Lehmann's bounds on three ¹Σ⁺ levels of He₂H³⁺ (line with spacings R and 5R/4, R = 1.25 bohr)

Two electrons move in the continuum around fixed nuclei: He(1), H and He(2) lie on a line in that order, with spacings R and 5R/4, where R = 1.25. In atomic units Ĥ = h₁ + h₂ + 1/r₁₂, with h = −∇²/2 − 2/r_He(1) − 1/r_H − 2/r_He(2). Energies omit the nuclear repulsion, 2/1.25 + 2/1.563 + 4/2.813 ≈ 4.302. The point group is C∞v, of whose rotations about the z axis only multiples of 45° are used to sort the states. In the sector ¹Σ⁺ (totally symmetric), the levels are E₀ ≤ E₁ ≤ …, with each multiplet counted once. Enclose the lowest few together.

Energy bounds are rounded outwards (lower ones and ρ down, upper ones up), and certified gaps are rounded up. Heights above E₀ and their percentages come from the printed bounds.

The states of h below −0.57 are counted by the eigenvalues above 1 of its Birman–Schwinger kernel. Expanding that in 1950 Sturmians, with a bound on the rest, shows that eigenvalue number 32 is at most 0.965, so there are only 31: 11×σ + 6×π + 3×δ + φ. Gaussian orbitals |i⟩ approximate those, and 3×π + 4×σ + δ more allow for correlation. Bounds on their residuals prove h ≥ Σ eᵢ|i⟩⟨i| − 0.57(1 − P), where P projects on all 43. These are the main ones used below, with their radius about the centre of charge, their mean inverse distance from each kind of centre (which shows where they sit) and their e:

orbital | √⟨r²⟩ | ⟨1/r_He(1)⟩ | ⟨1/r_H⟩ | ⟨1/r_He(2)⟩ | e
1σ | 1.36 | 1.51 | 1.04 | 0.66 | −3.673
2σ | 1.57 | 0.79 | 0.70 | 1.65 | −3.351
3σ | 1.50 | 0.92 | 1.18 | 0.82 | −2.234
4σ | 2.7 | 0.50 | 0.51 | 0.42 | −1.472
5σ | 3.2 | 0.42 | 0.40 | 0.50 | −1.292

Without repulsion a configuration has its bare energy, the sum of its e. A state with an electron outside P is only known to lie above −3.673 − 0.57 = −4.243, a ceiling on every bound from these orbitals. Bazley's projection restores part of the repulsion: by Cauchy–Schwarz, 1/r₁₂ is at least the operator that is (Q r₁₂ Q)⁻¹ on a set Q of configurations and 0 elsewhere, so that replacement lowers every level.

Alone in Q, a configuration is lifted by 1/⟨r₁₂⟩, which is less than its true ⟨1/r₁₂⟩, while the others stay at their bare energies. The lowest few are:

sector | configuration | bare | ⟨r₁₂⟩ | bare + 1/⟨r₁₂⟩ | ⟨1/r₁₂⟩
¹Σ⁺ | (1σ)² | −3.673 − 3.673 = −7.346 | 1.510 | −6.68 | 0.954
¹Σ⁺ | 1σ 2σ | −3.673 − 3.351 = −7.024 | 1.598 | −6.40 | 0.951
¹Σ⁺ | (2σ)² | −3.351 − 3.351 = −6.702 | 1.687 | −6.11 | 0.973
¹Σ⁺ | 1σ 3σ | −3.673 − 2.234 = −5.907 | 1.673 | −5.31 | 0.931
¹Σ⁺ | 2σ 3σ | −3.351 − 2.234 = −5.585 | 1.714 | −5.00 | 0.841
¹Σ⁺ | 1σ 4σ | −3.673 − 1.472 = −5.145 | 2.718 | −4.78 | 0.486
¹Σ⁺ | 1σ 5σ | −3.673 − 1.292 = −4.965 | 3.262 | −4.66 | 0.418

That projection supplies a ρ ≤ Eₙ. Take the lowest n Ritz functions ψ of K correlated Gaussians, with upper bounds λ and residuals r = (Ĥ − λ)ψ. If their matrix of (Ĥ − x)(Ĥ − ρ) has k negative eigenvalues, then at least k levels lie between x and ρ, so Eₙ₋ₖ > x. That is Lehmann's bound. Even with half its kinetic energy, h is certified to stay above −6.3. So with T the electrons' kinetic energy and any s > 0, Ĥ + c ≥ (T + s)/2 for c = 12.6 + s/2. Dividing the product by Ĥ + c gives a weighted bound, in which (ρ + c)μ takes the place of ‖r‖² when x is near λ, for a certified μ ≥ 2⟨r|(T + s)⁻¹|r⟩. For comparison, "one by one" estimates the gap from applying that to single functions from the top down, each taking as its ρ the better of the result for the level above and Bazley's bound on it.

¹Σ⁺ has 15·16/2 (σ⊗σ) + 9·10/2 (π⊗π) + 4·5/2 (δ⊗δ) + 1·2/2 (φ⊗φ) = 176 configurations. With Q made from the lowest orbitals:

orbitals | size of Q | E₀ ≥ | E₁ ≥ | E₂ ≥ | E₃ ≥
1 | 1 | −7.024 | −6.702 | −6.684 | −5.907
2 | 3 | −6.726 | −6.256 | −5.921 | −5.907
3 | 6 | −6.716 | −6.232 | −5.898 | −5.193
5 | 7 | −6.713 | −6.231 | −5.896 | −5.191
8 | 13 | −6.707 | −6.219 | −5.889 | −5.187
12 | 25 | −6.706 | −6.206 | −5.873 | −5.172
18 | 47 | −6.704 | −6.201 | −5.869 | −5.159
31 | 94 | −6.703 | −6.195 | −5.863 | −5.149
37 | 134 | −6.697 | −6.164 | −5.834 | −5.134
43 | 176 | −6.693 | −6.143 | −5.815 | −5.094

Take n = 3, ρ = −5.094, s = 2 and c = 13.6. In brackets is each Ritz value's gap to its weighted lower bound, with both rounded outwards:

K | λ₀ | λ₁ | λ₂ | seconds
12 | −6.605 (0.849) | −6.018 (1.070) | −5.689 (1.254) | 0.7
24 | −6.664 (0.179) | −6.066 (0.407) | −5.730 (0.636) | 1.4
48 | −6.677 (0.037) | −6.079 (0.075) | −5.755 (0.114) | 3.0
96 | −6.6798 (0.0054) | −6.083 (0.012) | −5.758 (0.016) | 8.6
192 | −6.68022 (0.00050) | −6.0834 (0.0012) | −5.7590 (0.0016) | 29
384 | −6.680251 (0.000038) | −6.083528 (0.000088) | −5.75909 (0.00015) | 120

At K = 384, the certified gaps compare with the estimates from the matrix's diagonal alone:

level | ‖r‖²/(ρ − λ) | unweighted gap | μ(ρ + c)/(ρ − λ) | weighted gap | one by one
E₀ | 0.148/1.586251 ≈ 0.093 | 0.095 | 6.88×10⁻⁶·8.506/1.586251 ≈ 3.7×10⁻⁵ | 0.000038 | 8.7×10⁻⁵
E₁ | 0.138/0.989528 ≈ 0.14 | 0.15 | 1.02×10⁻⁵·8.506/0.989528 ≈ 8.8×10⁻⁵ | 0.000088 | 0.00025
E₂ | 0.134/0.66509 ≈ 0.20 | 0.21 | 1.09×10⁻⁵·8.506/0.66509 ≈ 0.00014 | 0.00015 | 0.00014

level | leading configurations (uncertified) | best enclosure | height above E₀
E₀ | (1σ)² 64%, 1σ 2σ 23% | [−6.680289, −6.680251] | —
E₁ | 1σ 2σ 59%, (1σ)² 30% | [−6.083616, −6.083528] | [0.596635, 0.596761] (±0.011%)
E₂ | (2σ)² 73%, 1σ 2σ 12% | [−5.75924, −5.75909] | [0.921011, 0.921199] (±0.010%)